Ground-state conditions on ⟨X⟩ for the transverse-field Ising ferromagnet on the Kekulé honeycomb lattice, J = (−1, −0.6), h = 3

Spins 1/2 with Pauli matrices X, Y, Z sit on the infinite Kekulé honeycomb lattice. Its 2D cell has six sites (A1 to A6), and A6(0,−1) is A6 shifted by (0,−1) cells. Each cell's nine bonds form two symmetry classes:
class 1, J₁ = −1: A1–A2, A1–A4, A2–A3, A3–A6, A4–A5, A5–A6 (making hexagons)
class 2, J₂ = −0.6: A1–A6(0,−1), A2–A5(1,−1), A3–A4(1,0) (making dimers)
H = Σ J ZᵢZⱼ − h Σ Xᵢ counts each bond once, with h = 3. Bound x, the mean of ⟨X⟩ over the sites, from both sides, for every periodic state that has the least energy per site, e.

Bounds and ranges are rounded outwards (lower ends down, upper ends up). Widths and percentages come from the printed numbers.

Let z₁, z₂ be the means of ⟨ZZ⟩ over each class and x that of ⟨X⟩ over the sites. Then e = −z₁ − 0.3 z₂ − 3x. A ground state is stationary, ⟨[H, O]⟩ = 0 for any local O. It is also stable, ⟨P†[H, P]⟩ ≥ 0, as no local operator P can lower its energy (Bratteli–Kishimoto–Robinson). Both conditions are linear in the state, so they survive averaging over symmetries.

Call A1 site 0 and its neighbours A2, A4, A6(0,−1) sites 1 to 3. Then
  [H, Z₀]/2i = 3Y₀
  [H, Y₀]/2i = −3Z₀ + X₀Z₁ + X₀Z₂ + 0.6 X₀Z₃
For P = aZ₀ + ibY₀, stability reads a²(3x) + 2ab(3) + b²(3x + 2z₁ + 0.6 z₂) ≥ 0 for all real a and b. So x > 0 and, since |⟨ZZ⟩| ≤ 1, the determinant gives 3x² + 2.6 x ≥ 3. That alone proves x ≥ 0.656.
Stationarity of Y₀Z₁, with equivalent strings merged, is
  x + 3⟨Y₀Y₁⟩ − 3z₁ + ⟨X₀Z₁Z₂⟩ + 0.6 ⟨X₀Z₁Z₃⟩ = 0.

Any state bounds e from above. These repeat a unit along the given cell vectors, perhaps with commuting or disjoint gates on top, so that interval arithmetic can evaluate them on the infinite lattice.
optimized unit | repeated by | e ≤
six unentangled spins | (1,0) (0,1) | −3 + 10⁻⁶
six spins with 9 commuting gates exp(−iθSᶻSᶻ), one a bond, in local axes | (1,0) (0,1) | −3.0949
one 12-site cluster | (1,0) (1,−2) | −3.0867
one 12-site cluster joined by three 4-site gates | (1,0) (1,−2) | −3.0990

The matrix ⟨P†Q⟩ over any list of operators is positive semidefinite in every state. A ground state averaged over symmetries keeps its energy, so entries can be equated under translations and 12 point operations, and many vanish or coincide by spin symmetries and time reversal. Optimizing over the remaining entries, or moments, is a semidefinite program, whose dual certificate is verified in interval arithmetic. The list is centred on A1, with 1 included, and reach is the sum of an operator's sites' distances from the centre, in bonds. This positivity uses X, Y, Z to reach 3 (57); H's own bond strings to reach 7 (36); other Pauli strings on bonds to reach 3 (72); products of spins two steps apart to reach 2 (81). Stability uses X, Y, Z to reach 3 (57); bond strings to reach 1 (27). The equations come from those short products O of two listed operators whose commutator needs no new moment. Each row minimizes and maximizes x, and also e where no trial energy is assumed.
row | constraints | moments | equations | x | width, of the possible 2 | e | seconds for x
1 | positivity, and e at most the unentangled state's | 1308 | 0 | 0.842 to 1.000 | 7.9% | ≥ −3.1004 | 2
2 | positivity, and e at most the best trial state's | 1308 | 0 | 0.955 to 0.973 | 0.90% | ≥ −3.1004 | 3
3 | positivity and stationarity, with no trial state | 1308 | 66 | −0.966 to 0.966 | 97% | −3.1004 to 3.1004 | 2
4 | row 3, and stability for P on one site | 1308 | 66 | 0.905 to 0.966 | 3.1% | −3.1004 to −3.0050 | 2
5 | row 3, and stability for sums of one-site operators | 1347 | 83 | 0.960 to 0.966 | 0.30% | −3.1003 to −3.0914 | 3
6 | row 5, with bond strings in those sums | 1469 | 131 | 0.964 to 0.966 | 0.10% | −3.1003 to −3.0998 | 4
7 | row 6 without stationarity | 1469 | 0 | 0.963 to 0.967 | 0.20% | −3.1004 to −3.0997 | 4
8 | row 6, and e at most the best trial state's | 1469 | 131 | 0.964 to 0.966 | 0.10% | ≥ −3.1003 | 4
9 | row 8 with longer lists | 3507 | 283 | 0.965 to 0.966 | 0.050% | ≥ −3.1001 | 40

Row 9 takes X, Y, Z to reach 5 (138); three-spin products to reach 2 (81) for positivity and X, Y, Z to reach 4 (93) for stability. The trial energy alone (row 2) leaves a window of 0.018, stability and stationarity alone (row 6) leave 0.002, and together (row 8) they leave 0.002. With no wavefunction at all, the conditions prove e ≤ −3.0998, which beats every trial state here.

The rows' certificates aren't printed. Row 9 gives the best lower bound on e, and row 6 the best upper one. So −3.1001 ≤ e ≤ −3.0998. Quantum Monte Carlo on 864 sites at temperature 1/10 gives an uncertified −3.0999 ± 0.0009.
The result is 0.965 ≤ x ≤ 0.966, from row 9. The unentangled state has 1.000, which is ruled out, and the best trial state has 0.966. Row 8 also bounds other symmetry-averaged means:
mean | proved range
z₁ | 0.171 to 0.174
z₂ | 0.105 to 0.109
ZZ on A1–A3 (2 steps apart) | 0.045 to 0.050
ZZ on A1–A3(−1,0) (2 steps apart) | 0.027 to 0.032
ZZ on A1–A6 (3 steps apart) | 0.021 to 0.029
ZZ on A1–A2(−1,0) (3 steps apart) | 0.009 to 0.018

At other fields, row 6 needs no trial state to give:
h | x | e | width of e's range, relative to its lower end
1 | 0.401 to 0.755 | −1.4985 to −1.2464 | 17%
2 | 0.872 to 0.919 | −2.1597 to −2.1496 | 0.47%
4 | 0.980 to 0.982 | −4.0745 to −4.0743 | 0.0049%
5 | 0.987 to 0.989 | −5.0594 to −5.0592 | 0.0040%
7 | 0.993 to 0.994 | −7.0423 to −7.0422 | 0.0014%